Model of an ion on its second red and first blue sidebands with a Stark term and a Kerr term: lowest level of a sector

A doublet (σz = ±1, σ₊ = σ₋† = |↑⟩⟨↓|) couples to an untruncated oscillator a. In units of a's quantum,
H = a†a + 0.5σz − 0.5σz a†a + 0.1a†²a² + 0.4(a²σ₊ + a†²σ₋) + 1.5(a†σ₊ + aσ₋).
Enclose the lowest energy E among the states that H connects to |0,↓⟩ (no quanta).

Bounds are rounded outwards (lower ones down, upper ones up). Gaps, misses and percentage errors come from the printed numbers.

a²σ₊ annihilates |0,↓⟩, and a†σ₊ and a†²σ₋ alternately generate |0,↓⟩, |1,↑⟩, |3,↓⟩, |4,↑⟩, |6,↓⟩, …. In this chain d(n) = ⟨n|H|n⟩ and β(n) = ⟨n−1|H|n⟩², counting sites from 0.
|3j,↓⟩: d(2j) = 3j − 0.5 + 0.5(3j) + 0.1(3j)(3j−1) = 0.9j² + 4.2j − 0.5, β(2j) = 0.16(3j)(3j−1).
|3j+1,↑⟩: d(2j+1) = (3j+1) + 0.5 − 0.5(3j+1) + 0.1(3j+1)(3j) = 0.9j² + 1.8j + 1, β(2j+1) = 2.25(3j+1).
Thus d = −0.5, 1, 4.6, 3.7, 11.5, 8.2, 20.2, 14.5, … and β = 0, 2.25, 0.96, 9, 4.8, 15.75, 11.52, 22.5, ….

For any weight q > 0, a link can lower the energy by at most qψ(n)² + (β/q)ψ(n−1)², by a completed square. So H ≥ diag R, with R(n) = d(n) − q(n) − β(n+1)/q(n+1) and q(0) = 0. The weights q(2j) = 1.25(3j) and q(2j+1) = 1.25(3j+1) give
R(2j) = 0.9j² + 4.2j − 0.5 − 1.25(3j) − 1.8 = 0.9j² + 0.45j − 2.3,
R(2j+1) = 0.9j² + 1.8j + 1 − 1.25(3j+1) − 0.128(3j+2) = 0.9j² − 2.334j − 0.506.
So R = −2.3, −0.506, −0.95, −1.94, 2.2, … and E ≥ R(0) = −2.3.

Now keep sites 0 to 5 exact. For the tail, q(2j) = 3j and q(2j+1) = 3j+1 give
R(2j) = 0.9j² + 4.2j − 0.5 − 3j − 2.25 = 0.9j² + 1.2j − 2.75,
R(2j+1) = 0.9j² + 1.8j + 1 − (3j+1) − 0.16(3j+2) = 0.9j² − 1.68j − 0.32.
Beyond site 5, R(n) ≥ R(7) = 2.74 ≥ x = −1.495, so there the pivots of H − x, eliminated inwards by p(n) = d(n) − x − β(n+1)/p(n+1), are at least q(n). From q(6) = 9, rounding down:
p(5): 9.695 − 11.52/9 → 8.415
p(4): 12.995 − 15.75/8.415 → 11.123
p(3): 5.195 − 4.8/11.123 → 4.763
p(2): 6.095 − 9/4.763 → 4.205
p(1): 2.495 − 0.96/4.205 → 2.266
p(0): 0.995 − 2.25/2.266 → 0.002
All are positive, so E ≥ −1.495. The state ψ = (50, −33, 8, −5, 1) has Σψ² = 3679 and Σdψ² = −1250 + 1089 + 294.4 + 92.5 + 11.5 = 237.4, and the links subtract 2(1650√2.25 + 264√0.96 + 40√9 + 5√4.8) ≥ 5729.2, so ⟨H⟩ ≤ (237.4 − 5729.2)/3679 ≤ −1.492.

The coupling lowers the level by S = d(0) − E ≈ 0.993. Each row is a separate certificate, whose pivots keep more digits than the worked ones.
last site kept | lower (pivots) | upper (chain cut there) | gap/S | time
1 | −1.522 | −1.427 | 0.096 | 3 ms
2 | −1.500 | −1.472 | 0.028 | 3 ms
3 | −1.4961 | −1.4909 | 0.0052 | 3 ms
5 | −1.493382 | −1.493321 | 6.1e-5 | 4 ms
6 | −1.4933467 | −1.4933438 | 2.9e-6 | 5 ms
8 | −1.4933455699 | −1.4933455637 | 6.2e-9 | 4 ms

The bound −2.3 misses by 81% of S, of which 69% is ⟨R⟩ − R(0) and 31% the dropped squares. Uncertified, ⟨a†a⟩ ≈ 0.374 and ⟨σz⟩ ≈ −0.391.

Second-order perturbation theory about site 0 gives −0.5 − 2.25/1.5 ≈ −2.000, which is too low by 51% of S. Fourth order adds (2.25/1.5²)(2.25/1.5 − 0.96/5.1) ≈ 1.312, and the sum, −0.688, is too high by 81% of S.

With the couplings scaled by λ, new round weights, and the miss and S taken from each row's upper bound:
λ | bound from the least R | E | its miss/S
0.25 | −0.6875 | [−0.5892, −0.5891] | 110%
0.5 | −1.063 | [−0.818, −0.817] | 78%
1.5 | −4.10 | [−2.40, −2.39] | 90%
2 | −6.20 | [−3.87, −3.86] | 70%
3 | −14.00 | [−8.83, −8.82] | 62%